Quantum bond vibrations in a C₁₄H₁₀²⁻ skeleton with one five-membered ring, one six-membered ring and one seven-membered ring

In a Su–Schrieffer–Heeger model without Coulomb terms, 16 π electrons in all, each of spin ½, move on 14 carbon atoms, bonded along 1–2–3–4–5–6–7–1, 5–11–12–13–14–10–11, 6–8–9–10. The one-electron matrix h has −t on each of the 16 bonds, and each t is the coordinate of its own untruncated oscillator, with the potential (t − 1)²/κ and the quantum ω. In units of an unstrained bond's hopping, κ = 0.6 and ω = 0.05. Enclose the ground energy E, counted from the free oscillators' zero-point energy.

Bounds are rounded outwards (lower ones down, upper ones up), and both terms of a bond's energy are rounded so as to lower it. The tables' gaps come from the printed numbers.

At t = 1, det(x + h) = x¹⁴ − 16x¹² + 98x¹⁰ − 2x⁹ − 293x⁸ + 16x⁷ + 447x⁶ − 40x⁵ − 326x⁴ + 34x³ + 93x² − 6x − 8. The occupied Hückel levels are −2.441, −1.951, −1.546, −1.360, −1.131, −0.668, −0.422, 0.345, which before rounding give −18.349. A Lewis structure that doubles 1–2, 3–4, 5–11, 6–7, 8–9, 10–14, at t = 1.6, gives E ≤ −6·2.6 = −15.6.

At any geometry the electrons' energy is at least −tr|X| + 2μ, with X = h − μ, and tr|X| ≤ tr(A + XA⁻¹X)/2 for every matrix A > 0. That is quadratic in the t's, so H lies above a set of softened harmonic oscillators. For μ = 0 and a diagonal A, each atom adds −A/2. A bond gains −ct², with c the mean of 1/A on its two atoms, and its ground energy is −c/(1 − κc) + (ω/2)(√(1 − κc) − 1).
A = 2.1, as in McClelland's bound, gives E ≥ −14·1.05 − 16(0.6667 + 0.0039) = −25.4296. Better, take A = 2 on the ten atoms with two bonds and 2.4 on the four atoms with three bonds:
seven bonds of type 2–2: c = 1/2, 1 − κc = 7/10, energy −0.7143 − 0.0041
six bonds of type 2–3: c = 11/24, 1 − κc = 29/40, energy −0.6322 − 0.0038
three bonds of type 3–3: c = 5/12, 1 − κc = 3/4, energy −0.5556 − 0.0034
So E ≥ −(10·2 + 4·2.4)/2 − 7·0.7184 − 6·0.636 − 3·0.559 = −25.3218.

From above, relaxing the bonds to t = 1 + κp, with p the bond order, moves the levels to −3.25, −2.62, −2.11, −1.83, −1.55, −0.91, −0.57, 0.37, at an elastic cost of 3.318. From the unrounded levels, that determinant gives E ≤ −21.642, and mixing in states with one phonon and one electron–hole pair gives E ≤ −21.672 (40 ms). The unrounded levels' HOMO–LUMO gap goes from 0.199 to 0.492. The tables give upper minus lower bound relative to the upper bound's gain over Hückel, here 3.323. The choice A = |X|, with μ at the Fermi level, makes the inequality exact at one geometry. At the relaxed one its diagonal is 1.81, 1.67, 1.82, 1.65, 2.03, 2.06, 1.68, 1.84, 1.75, 2.17, 2.14, 1.83, 1.91, 1.82. The first two rows are worked above, and the last bound is a separate certificate with a full matrix A.
A | E ≥ | gap
a number | −25.4296 | 113%
by number of bonds | −25.3218 | 110%
|X| with every t ≈ 1.34 | no bound: the oscillators are unstable | undefined
|X| at the relaxed geometry | no bound: the oscillators are unstable | undefined
optimized (0.2 s) | −21.814 | 4.3%

The optimized A leaves frequencies of 0.09, 0.24, 0.50, 0.51, 0.60, 0.65, 0.67, 0.71, 0.74, 0.76, 0.76, 0.80, 0.82, 0.82, 0.83, 0.85 times ω. Against the determinant it loses 0.172, 18% of that in the potential's minimum and 82% in zero-point energy, while the phonon admixture gains 0.030. Uncertified:
bonds | Hückel p | relaxed t | mean t in the lower bound
1–2 | 0.51 | 1.27 | 1.30
1–7 | 0.78 | 1.50 | 1.44
2–3 | 0.61 | 1.38 | 1.36
3–4 | 0.69 | 1.41 | 1.39
4–5 | 0.41 | 1.23 | 1.27
5–6 | 0.59 | 1.38 | 1.33
5–11 | 0.54 | 1.32 | 1.30
6–7 | 0.33 | 1.16 | 1.22
6–8 | 0.62 | 1.36 | 1.35
8–9 | 0.65 | 1.41 | 1.42
9–10 | 0.55 | 1.32 | 1.31
10–11 | 0.48 | 1.29 | 1.30
10–14 | 0.57 | 1.35 | 1.34
11–12 | 0.54 | 1.33 | 1.34
12–13 | 0.67 | 1.41 | 1.40
13–14 | 0.64 | 1.38 | 1.39

one change | range of relaxed t | E ≥, relaxed A | E ≥, optimized A | E ≤ | gap
ω = 0.03 | as above | unstable | −21.757 | −21.660 | 2.9%
ω = 0.3 | as above | unstable | −22.428 | −21.793 | 18%
ω = 0.5 | as above | unstable | −22.843 | −21.868 | 28%
ω = 1 | as above | unstable | −23.756 | −22.013 | 48%
κ = 0.1 | 1.03 to 1.08 | −18.932 | −18.930 | −18.901 | 5.3%
κ = 0.2 | 1.06 to 1.16 | −19.511 | −19.508 | −19.454 | 4.9%
κ = 0.3 | 1.09 to 1.24 | −20.090 | −20.083 | −20.007 | 4.6%
κ = 1.2 | 1.24 to 2.08 | unstable | −25.369 | −25.029 | 5.1%
κ = 1.5 | 1.29 to 2.40 | unstable | −27.184 | −26.723 | 5.5%